A donor in a parabolic well and a parallel magnetic field

The confinement has ω_x = 0.5, and B = 0.2 lies along z. In effective atomic units and without spin, H = ½(p + A)² + 0.125x² − 1/r, with A = (0, 0.2x, 0). Enclose E, the second level with even parity under (x, y) → (−x, −y) and even parity under z → −z, in the 3D continuum.

Bounds, including intermediate ones, are rounded outwards (lower ones down, upper ones up). Gaps and percentages come from the printed numbers.

Expanded, H = H₀ − 1/r with H₀ = ½p² + 0.145x² + 0.2x p_y. Its normal modes have Ω⁴ − 0.29Ω² = 0, or Ω = 0 and 0.5385, and motion along z is free. So its spectrum in the sector starts at E₀ ≈ 0.2693.

Giving 0.35p² to the attraction puts its level n = 2 at −0.125/0.7. Then H₀ − 0.35p² has Ω⁴ − 0.087Ω² = 0, or Ω = 0 and 0.29496, so it's at least 0.1474. Together, E ≥ −0.0312.

To prove E ≥ ε, show that H − ε has at most one negative eigenvalue. For a share t of the kinetic energy, write H − ε = [t(p² + λ²)/2 − 1/r] + W. The bracket is diagonal in the Sturmians, which are Coulomb functions with the common exponent λ and ⟨1/r⟩ = 1. Its entries are tλn − 1, with n = radial nodes + ℓ + 1, so only the first few are negative. If W ≥ 0, then W ≥ WP(PWP)⁻¹PW for any projector P (Aronszajn), and with P on a few Sturmians that leaves a finite matrix. For one function φ, with w = ⟨s, Wφ⟩ on each Sturmian s, the determinant changes sign, so that one negative eigenvalue is lifted, if ⟨φ, Wφ⟩ + Σw²/(tλn − 1) < 0. Sturmians left out of a table have w = 0.

Take t = 0.66, λ = 0.7 and ε = −0.01. Then H₀ − 0.33p² has Ω⁴ − 0.0986Ω² = 0, or Ω = 0 and 0.3140, so it's at least 0.15700. That is at least ε + tλ²/2 = 0.1517, so W ≥ 0. For the single Sturmian φ with nℓ, m = 2s, 0,
  Wφ = [0.476/r − 0.235 + 0.145x² + 0.2x p_y]φ.
The table has each operator's element between s and φ at λ = 1. By scaling, w is their sum with the weights −0.235/0.7 ≈ −0.33571, 0.145/0.7³ ≈ 0.42274 and 0.2/0.7 ≈ 0.28571, plus 0.476 for s = φ.
s (nℓ, m) | overlap | x² | x p_y | w | tλn − 1 | w²/(tλn − 1)
1s, 0 | −√2/2 | −3√2/2 | 0 | −0.6594 | −0.538 | −0.8082
2s, 0 | 2 | 7 | 0 | 2.764 | −0.076 | −100.5
3s, 0 | −√6/2 | −4√6 | 0 | −3.731 | 0.386 | 36.06
3d, 2 | 0 | −15√2/4 | −√2/2 | −2.444 | 0.386 | 15.47
3d, 0 | 0 | 5√3/2 | 0 | 1.831 | 0.386 | 8.685
3d, −2 | 0 | −15√2/4 | √2/2 | −2.040 | 0.386 | 10.78
4s, 0 | 0 | 9√2/2 | 0 | 2.690 | 0.848 | 8.533
4d, 2 | 0 | 3√3 | √3/2 | 2.444 | 0.848 | 7.044
4d, 0 | 0 | −3√2 | 0 | −1.794 | 0.848 | 3.795
4d, −2 | 0 | 3√3 | −√3/2 | 1.949 | 0.848 | 4.479
5s, 0 | 0 | −√10/2 | 0 | −0.6684 | 1.31 | 0.3410
5d, 2 | 0 | −√42/4 | 0 | −0.6849 | 1.31 | 0.3581
5d, 0 | 0 | √7/2 | 0 | 0.5592 | 1.31 | 0.2387
5d, −2 | 0 | −√42/4 | 0 | −0.6849 | 1.31 | 0.3581
The last column and ⟨φ, Wφ⟩ = 2.764 add up to −2.4 < 0. That lifts one of the two negative eigenvalues, so E ≥ −0.01.

Now P takes all Sturmians with n ≤ N. The upper bound is Rayleigh–Ritz's in the same shells, with its own λ, and both are checked in interval arithmetic.
N | functions | λ | t | lower | upper | gap/binding | seconds, given λ
2 | 2 | 1 | 0.36 | 0.035 | 0.64 | 4.0 | 0.01
3 | 6 | 0.85 | 0.4 | 0.064 | 0.28 | 1.4 | 0.02
5 | 19 | 1 | 0.272 | 0.091 | 0.166 | 0.50 | 0.02
7 | 44 | 1.2 | 0.193 | 0.102 | 0.136 | 0.22 | 0.07
10 | 110 | 1.2 | 0.184 | 0.1094 | 0.1244 | 0.099 | 0.2
14 | 280 | 1.5 | 0.122 | 0.1148 | 0.1187 | 0.026 | 0.9
17 | 489 | 2 | 0.071 | 0.1164 | 0.1177 | 0.0086 | 0.7
With E₀ ≈ 0.26926, the binding energy obeys 0.1515 ≤ E₀ − E ≤ 0.1529, and relative gaps use its lower end. The earlier lower bounds fall short of the best upper one by 98.3% (shared kinetic energy) and 84% (one-function projection).

Keeping only the lowest angular momenta, at N = 14 and the same λ, with t searched afresh:
max ℓ | its weight in ψ at N = 17 (uncertified) | lower | upper
0 | 0.5079 | −0.03 | 0.51
2 | 0.3354 | 0.076 | 0.24
4 | 0.1090 | 0.097 | 0.160
6 | 0.0333 | 0.103 | 0.135
8 | 0.0102 | 0.1092 | 0.1243

The best Ritz function's moments (uncertified) are ⟨1/r⟩ ≈ 0.280, ⟨x²⟩ ≈ 0.919, ⟨y²⟩ ≈ 14.5, ⟨z²⟩ ≈ 14.1 and ⟨L_z⟩ ≈ 0.0908.

Other levels, bounded the same way:
sector | level | lower | upper | level − E ≥ | ≤
even m, odd in z | 1 | 0.08029 | 0.08095 | −0.03741 | −0.03545
odd m, even in z | 1 | 0.06815 | 0.06870 | −0.04955 | −0.04770
even m, even in z | 1 | −0.40485 | −0.40484 | −0.52255 | −0.52124

Varying B:
B | E₀ | binding at least | at most
0.07 | 0.2524 | 0.1468 | 0.1498
0.14 | 0.2596 | 0.1484 | 0.1518
0.2 | 0.2693 | 0.1515 | 0.1529
0.28 | 0.2865 | 0.1548 | 0.1595